Lower bounds from smaller clusters, for charges (−1, −1, +4, −2) of masses (5, 5, 3, 1) in a plane

Four point charges move in a continuous plane, with H = Σ pᵢ²/2mᵢ + Σᵢ<ⱼ qᵢqⱼ/rᵢⱼ and ħ = 1. Particles 1 to 4 have charges −1, −1, +4, −2 and masses 5, 5, 3, 1. E is the bottom of the spectrum, at zero total momentum, with identical particles symmetric in space. Labels such as 13 name groups of particles. Bound E by splitting H.

Bounds are rounded outwards (lower ones down, upper ones up). Gaps, and percentages of them, come from the printed numbers.

If H is split into pieces, E is at least the sum of their ground energies. An attraction −g/r with kinetic energy νk²/2, where the momentum k is conjugate to the separation, has the ground energy −2g²/ν. An isolated pair has ν = 1/mᵢ + 1/mⱼ:
attracting pairs | g | ν | energy alone
13, 23 | 4 | 8/15 | −60
34 | 8 | 4/3 | −96

Drop the repulsions (12, 14, 24) and divide each particle's kinetic energy equally among its attractions. Rounded down, the pairs get ν₁₃ = ν₂₃ = 0.3111; ν₃₄ = 10/9, so E ≥ −2[2 × 16/0.3111 + 64/(10/9)] ≥ −320.93. Better, particle 3 gives 0.5 to 13 and 0.5 to 23. Then ν₁₃ = ν₂₃ = 11/30; ν₃₄ = 1, and E ≥ −2[2 × 16/(11/30) + 64/1] ≥ −302.55.

At zero total momentum p₁ can be eliminated, and any combination Σcₙpₙ with cⱼ − cᵢ = 1 (and c₁ = 0) is conjugate to the separation of i and j. A semidefinite program picks
k₁₃ = 0.66p₂ + p₃ + 0.74p₄, ν₁₃ = 0.454
k₂₃ = −0.66p₂ + 0.34p₃ + 0.08p₄, ν₂₃ = 0.454
k₃₄ = −0.14p₃ + 0.86p₄, ν₃₄ = 1.263
To three decimals, Σνk² is 0.396p₂² + 0.531p₃² + 1.186p₄² + 0.396p₂·p₃ + 0.396p₂·p₄ + 0.392p₃·p₄, and twice the kinetic energy is 0.4p₂² + 0.533p₃² + 1.2p₄² + 0.4p₂·p₃ + 0.4p₂·p₄ + 0.4p₃·p₄. Unrounded, the latter minus the former is positive semidefinite. So E ≥ −2[2 × 16/0.454 + 64/1.263] ≥ −242.32.

A triple can also keep part of a repulsion. Each takes a positive part of the kinetic form, which fixes its three ν (rounded here, with their shares of the isolated values; the rest of each is spent in triples that lack that pair). Its energy is at least inf (hφ)/φ for its Hamiltonian h and any φ > 0 (Barta). Here log φ is a polynomial of 255 terms in compactified distances, and Bernstein expansions verify the infimum. With optimized shares:
123: potential −1.88/r₁₃ − 1.88/r₂₃ + 1/r₁₂, with ν₁₃ = 0.2553 (48%), ν₂₃ = 0.2553 (48%), ν₁₂ = 0.1243 (31%). Its pair 13 alone would have −27.69, and the triple is above −43.081.
134 (and likewise 234): potential −2.12/r₁₃ − 4/r₃₄ + 2/r₁₄, with ν₁₃ = 0.2579 (48%), ν₃₄ = 0.6626 (50%), ν₁₄ = 0.5003 (42%). Its pair 34 alone would have −48.29, and the triple is above −56.652.
So E ≥ −43.081 − 2 × 56.652 ≥ −156.39.

From above, 200 correlated Gaussians give E ≤ −151.70, in ball arithmetic. Relative to that energy:
pieces | E ≥ | gap | seconds
pairs, equal shares | −320.93 | 112% | –
pairs, tuned shares | −302.55 | 99% | –
pairs, mixed momenta | −242.32 | 60% | 0.01
triples | −156.39 | 3.1% | 49
Thus −156.39 ≤ E ≤ −151.70, from the row for triples. Triples close 95% of the gap that pairs leave.

The rest is uncertified. The triples' own trial energies add up to −155.26, so up to about 24% of their gap comes from bounding them, and the rest from the splitting. With the repulsions dropped, the best triples would give about −237. In the Gaussian state the repulsion is 16.7 (12) and 50.4 (14, 24), or 74% of the pairs' gap of 90.62. Each triple's mean in that state exceeds its bound. The last column is the loss, relative to |E|, of the best splitting without that triple and its copies.
triple | mean | excess, over all copies | loss without it
123 | −41.842 | 1.239 | 13%
134 (×2) | −54.931 | 3.442 | 39%

The relaxations' optimal ⟨1/r⟩, beside the Gaussian state's:
pairs | coupling | pairs' optimum | triples' optimum | Gaussians
12 | +1 | dropped | 16 | 16.7
13, 23 | −4 | 35.2 | 27 | 26.8
14, 24 | +2 | dropped | 12 | 12.6
34 | −8 | 25.3 | 20 | 19.5